Barta and Temple with polynomials for a Coulomb-plus-linear potential in a ball

(a) A particle in the unit ball, with ψ = 0 on the boundary, has H = −∇² + V with V = 2r − 6/r (ħ²/2m = 1). E₀ is its lowest energy. Enclose E₀.
(b) As in (a), with V = 4r − 6/r.
(c) As in (a), with V = 8r − 6/r.

Bounds are rounded outwards (lower ones down, upper ones up), the second level without V is rounded down, and energy variances are rounded up. Gaps and percentages come from the rounded numbers as printed.

(a) The ground state has no node, so work among radial states. Here ∇²ψ = ψ″ + 2ψ′/r, with weight r².

If ψ > 0 inside, Barta's inequality gives E₀ ≥ inf U, where U = Hψ/ψ.

For ψ = (1 − r)(1 − 2r + 3r²/2) = 1 − 3r + 7r²/2 − 3r³/2, Hψ = −3 − r + 3r² + 7r³ − 3r⁴, and
  (1 − r)(2 − 4r + 3r²)(U + 56/5) = 82/5 − 346r/5 + 422r²/5 − 98r³/5 − 6r⁴ = (r − 1/2)²[(1 − r)(158/5 + 6r) + 118/15] + (125/6)(r − 14/25)² ≥ 0
so E₀ ≥ −56/5 = −11.2.

Without V the second level of this sector is 4π² > 39. As for hydrogen, −(1/2)∇² − 6/r ≥ −3²/(1/2) = −18, which leaves 1/2 of the kinetic energy. As
  V + 6/r = 2r ≥ 0
H's second level is E₁ ≥ 39/2 − 18 > 1 = ρ. If E₁ ≥ ρ, then (H − E₀)(H − ρ) ≥ 0, so a state of mean energy η < ρ and variance σ² gives Temple's bounds η − σ²/(ρ − η) ≤ E₀ ≤ η.

For ψ = 1 − 5r/2 + 9r²/4 − 3r³/4, (H + 7)ψ = −1/r + 17/2 − 20r + 61r²/4 − 3r³/4 − 3r⁴/2. Averaging over the normalized measure, ⟨rⁿ⟩ = 3/(n + 3). Then
  ‖ψ‖² = ⟨1 − 5r + 43r²/4 − 51r³/4 + 141r⁴/16 − 27r⁵/8 + 9r⁶/16⟩ = 1 − 15/4 + 129/20 − 51/8 + 423/112 − 81/64 + 3/16 = 53/2240
  (ψ, (H + 7)ψ) = ⟨−1/r + 11 − 87r/2 + 681r²/8 − 361r³/4 + 795r⁴/16 − 75r⁵/8 − 45r⁶/16 + 9r⁷/8⟩ = −3/2 + 11 − 261/8 + 2043/40 − 361/8 + 2385/112 − 225/64 − 15/16 + 27/80 = 9/2240
  ‖(H + 7)ψ‖² = ⟨1/r² − 17/r + 449/4 − 741r/2 + 2643r²/4 − 2479r³/4 + 3793r⁴/16 + 297r⁵/8 − 723r⁶/16 + 9r⁷/4 + 9r⁸/4⟩ = 3 − 51/2 + 449/4 − 2223/8 + 7929/20 − 2479/8 + 11379/112 + 891/64 − 241/16 + 27/40 + 27/44 = 967/4928
so η = −7 + (9/2240)/(53/2240) = −362/53 and σ² = (967/4928)/(53/2240) − (9/53)² < 8.27. Thus E₀ ≥ −362/53 − 8.27/(1 + 362/53) > −7.89.

So −7.89 ≤ E₀ ≤ −6.83, a gap of 7.5% of the kinetic energy (14.2). Numerically (uncertified) E₀ ≈ −6.867. On the same scale the lower bounds −11.20 and −7.89 miss it by 31% and 7.2%, and the upper by 0.26%.

(b) For ψ = (1 − r)(1 − 2r + 3r²/2) = 1 − 3r + 7r²/2 − 3r³/2, Hψ = −3 + r − 3r² + 14r³ − 6r⁴, and
  (1 − r)(2 − 4r + 3r²)(U + 51/5) = 72/5 − 296r/5 + 327r²/5 − 13r³/5 − 12r⁴ = (r − 1/2)²[(1 − r)(133/5 + 12r) + 2039/120] + (245/24)(r − 41/70)² ≥ 0
so E₀ ≥ −51/5 = −10.2.

As for hydrogen, −(1/2)∇² − 6/r ≥ −3²/(1/2) = −18, which leaves 1/2 of the kinetic energy. As
  V + 6/r = 4r ≥ 0
H's second level is E₁ ≥ 39/2 − 18 > 1 = ρ.

For ψ = 1 − 11r/4 + 11r²/4 − r³, (H + 6)ψ = −1/(2r) + 6 − 17r + 23r²/2 + 5r³ − 4r⁴. Averaging over the normalized measure, ⟨rⁿ⟩ = 3/(n + 3). Then
  ‖ψ‖² = ⟨1 − 11r/2 + 209r²/16 − 137r³/8 + 209r⁴/16 − 11r⁵/2 + r⁶⟩ = 1 − 33/8 + 627/80 − 137/16 + 627/112 − 33/16 + 1/3 = 2/105
  (ψ, (H + 6)ψ) = ⟨−1/(2r) + 59/8 − 279r/8 + 301r²/4 − 635r³/8 + 247r⁴/8 + 53r⁵/4 − 16r⁶ + 4r⁷⟩ = −3/4 + 59/8 − 837/32 + 903/20 − 635/16 + 741/56 + 159/32 − 16/3 + 6/5 = −1/840
  ‖(H + 6)ψ‖² = ⟨1/(4r²) − 6/r + 53 − 431r/2 + 422r² − 327r³ − 343r⁴/4 + 251r⁵ − 67r⁶ − 40r⁷ + 16r⁸⟩ = 3/4 − 9 + 53 − 1293/8 + 1266/5 − 327/2 − 147/4 + 753/8 − 67/3 − 12 + 48/11 = 38/165
so η = −6 + (−1/840)/(2/105) = −97/16 and σ² = (38/165)/(2/105) − (1/16)² < 12.1. Thus E₀ ≥ −97/16 − 12.1/(1 + 97/16) = −70293/9040 > −7.78.

So −7.78 ≤ E₀ ≤ −6.06, a gap of 12% of the kinetic energy (14.5). Numerically (uncertified) E₀ ≈ −6.112. On the same scale the lower bounds −10.20 and −7.78 miss it by 28% and 12%, and the upper by 0.36%.

(c) For ψ = (1 − r)(1 − 2r + 3r²/2) = 1 − 3r + 7r²/2 − 3r³/2, Hψ = −3 + 5r − 15r² + 28r³ − 12r⁴, and
  (1 − r)(2 − 4r + 3r²)(U + 8) = 10 − 38r + 26r² + 32r³ − 24r⁴ = (r − 1/2)²[(1 − r)(16 + 24r) + 24] ≥ 0
so E₀ ≥ −8.

As for hydrogen, −(1/2)∇² − 6/r ≥ −3²/(1/2) = −18, which leaves 1/2 of the kinetic energy. As
  V + 6/r = 8r ≥ 0
H's second level is E₁ ≥ 39/2 − 18 > 1 = ρ.

For ψ = 1 − 11r/4 + 21r²/8 − 7r³/8, (H + 4)ψ = −1/(2r) + 19/4 − 33r/4 − 25r²/4 + 35r³/2 − 7r⁴. Averaging over the normalized measure, ⟨rⁿ⟩ = 3/(n + 3). Then
  ‖ψ‖² = ⟨1 − 11r/2 + 205r²/16 − 259r³/16 + 749r⁴/64 − 147r⁵/32 + 49r⁶/64⟩ = 1 − 33/8 + 123/16 − 259/32 + 321/64 − 441/256 + 49/192 = 13/768
  (ψ, (H + 4)ψ) = ⟨−1/(2r) + 49/8 − 181r/8 + 939r²/32 + 71r³/8 − 1029r⁴/16 + 2261r⁵/32 − 539r⁶/16 + 49r⁷/8⟩ = −3/4 + 49/8 − 543/32 + 2817/160 + 71/16 − 441/16 + 6783/256 − 539/48 + 147/80 = −31/3840
  ‖(H + 4)ψ‖² = ⟨1/(4r²) − 19/(4r) + 493/16 − 577r/8 − 141r²/16 + 2211r³/8 − 5059r⁴/16 − 413r⁵/4 + 1575r⁶/4 − 245r⁷ + 49r⁸⟩ = 3/4 − 57/8 + 493/16 − 1731/32 − 423/80 + 2211/16 − 15177/112 − 1239/32 + 525/4 − 147/2 + 147/11 = 799/6160
so η = −4 + (−31/3840)/(13/768) = −291/65 and σ² = (799/6160)/(13/768) − (31/65)² < 7.44. Thus E₀ ≥ −291/65 − 7.44/(1 + 291/65) = −13503/2314 > −5.84.

So −5.84 ≤ E₀ ≤ −4.47, a gap of 9.1% of the kinetic energy (15.1). Numerically (uncertified) E₀ ≈ −4.628. On the same scale the lower bounds −8.00 and −5.84 miss it by 22% and 8.0%, and the upper by 1.0%.